Certified correlations of the spin-½ XXZ bond-alternating chain

Each cell n ∈ ℤ has spins aₙ and bₙ of length ½ (ħ = 1), and

H = Σₙ [aˣₙbˣₙ + aʸₙbʸₙ + 2 aᶻₙbᶻₙ − 0.25 (bˣₙaˣₙ₊₁ + bʸₙaʸₙ₊₁) − 0.5 bᶻₙaᶻₙ₊₁].

Bound the mean of O = aᶻₙaᶻₙ₊₁, averaged over n, in every ground state, and then other correlations.

Bounds are rounded outwards (lower ones down, upper ones up). Widths come from the printed bounds.

The spectrum of O runs from −0.25 to 0.25. A matrix-product state of bond dimension χ = 16 has energy at most U = −1.01003 per cell. A ground state of H is a trial state for H + tΣₙO, so if that operator's energy is at least L(t), then t⟨O⟩ ≥ L(t) − U.

For t = 0.25, that operator is the sum of the translates of

K = 0.2 (aˣ₁bˣ₁ + aʸ₁bʸ₁) + 0.8 (aˣ₂bˣ₂ + aʸ₂bʸ₂) − 0.1 aᶻ₁bᶻ₁ + 2.1 aᶻ₂bᶻ₂ − 0.125 (bˣ₁aˣ₂ + bʸ₁aʸ₂) − 0.125 (bˣ₂aˣ₃ + bʸ₂aʸ₃) − 0.2 bᶻ₁aᶻ₂ − 0.3 bᶻ₂aᶻ₃ + 0.2 aᶻ₁aᶻ₂ + 0.05 aᶻ₂aᶻ₃.

The sectors of K begin at −1.023 for total Sᶻ = ±½, −0.962 for ±3/2 and 0.4375 for ±5/2. So ⟨O⟩ ≥ (−1.023 + 1.01003)/0.25 ≥ −0.052.

For t = −0.25, take

K = 0.05 (aˣ₁bˣ₁ + aʸ₁bʸ₁) + 0.95 (aˣ₂bˣ₂ + aʸ₂bʸ₂) + 0.05 aᶻ₁bᶻ₁ + 1.95 aᶻ₂bᶻ₂ − 0.125 (bˣ₁aˣ₂ + bʸ₁aʸ₂) − 0.125 (bˣ₂aˣ₃ + bʸ₂aʸ₃) − 0.25 bᶻ₁aᶻ₂ − 0.25 bᶻ₂aᶻ₃ − 0.1 aᶻ₁aᶻ₂ − 0.15 aᶻ₂aᶻ₃.

The sectors of K begin at −1.005 for total Sᶻ = ±½, −0.957 for ±3/2 and 0.3125 for ±5/2. So ⟨O⟩ ≤ (−1.005 + 1.01003)/(−0.25) ≤ −0.020.

Averaged over translations, any state's density matrix on the consecutive sites a₁, b₁, a₂, b₂, a₃, b₃, a₄, b₄ (written a₁…b₄) has equal marginals on its first and last six spins. Minimizing the energy over all such matrices, at round values of t picked with hindsight from the optimization below, gives:

t | L(t) | ⟨O⟩
−0.1 | −1.00731 | ≤ −0.0272
−0.05 | −1.00866 | ≤ −0.0274
−0.02 | −1.009543 | ≤ −0.0243
0.02 | −1.010826 | ≥ −0.0398
0.05 | −1.01187 | ≥ −0.0368
0.1 | −1.01374 | ≥ −0.0371

With t optimized for each side (in places only coarsely), and shown rounded, the interval closes as follows. Each row rests on separate certificates, which are not printed. Widths are fractions of the operator's spectral range.

best cluster tried of each length, by L(0) | L(0) | best t found (lower, upper) | ⟨O⟩ | width | time
a₁b₁a₂ | −1.0191 | 0.421, −0.38 | −0.103 to −0.012 | 18% | 0.06 s
a₁…b₂ | −1.0191 | 0.4208, −0.38 | −0.103 to −0.012 | 18% | 0.08 s
a₁…a₃ | −1.01100 | 0.14, −0.15 | −0.050 to −0.023 | 5.4% | 0.1 s
b₁…a₄ | −1.01092 | 0.14, −0.148 | −0.049 to −0.024 | 5.0% | 0.2 s
a₁…a₄ | −1.01017 | 0.062, −0.063 | −0.0366 to −0.0276 | 1.8% | 0.4 s
a₁…b₄ | −1.01017 | 0.062, −0.063 | −0.0366 to −0.0276 | 1.8% | 3 s

Without any U, a₁…b₄ allows −0.25 to 0.25; with U = −0.62499 (χ = 1), −0.25 to 0.207; with U = −1.0078 (χ = 2), −0.051 to −0.014.

The same method bounds other means. The last two columns, from the density matrix that gives L(0) and from the trial state, are uncertified.

operator | spectral range | proved on a₁…b₄ | width | at L(0) | trial state
aˣₙbˣₙ + aʸₙbʸₙ | 1 | −0.4934 to −0.4889 | 0.45% | −0.4913 | −0.4917
aᶻₙbᶻₙ | 0.5 | −0.24962 to −0.24890 | 0.14% | −0.24930 | −0.24930
bˣₙaˣₙ₊₁ + bʸₙaʸₙ₊₁ | 1 | 0.0130 to 0.0220 | 0.90% | 0.0175 | 0.0175
bᶻₙaᶻₙ₊₁ | 0.5 | 0.0273 to 0.0363 | 1.8% | 0.0318 | 0.0307
aᶻₙaᶻₙ₊₁ | 0.5 | −0.0366 to −0.0276 | 1.8% | −0.0321 | −0.0310
aˣₙaˣₙ₊₁ + aʸₙaʸₙ₊₁ | 1 | −0.025 to −0.014 | 1.1% | −0.020 | −0.020
aˣₙbˣₙ₊₁ + aʸₙbʸₙ₊₁ | 1 | 0.0128 to 0.0217 | 0.89% | 0.0172 | 0.0172
bᶻₙaᶻₙ₊₂ | 0.5 | −0.018 to −0.004 | 2.8% | −0.011 | −0.006
bˣₙaˣₙ₊₂ + bʸₙaʸₙ₊₂ | 1 | −0.009 to 0.005 | 1.4% | −0.002 | −0.001

These averages over n have consequences. The spins aₙ and bₙ are entangled for at least some n, as −0.4889 < −0.25, the limit for separable states. The sign of ⟨bˣₙaˣₙ₊₂ + bʸₙaʸₙ₊₂⟩ stays open.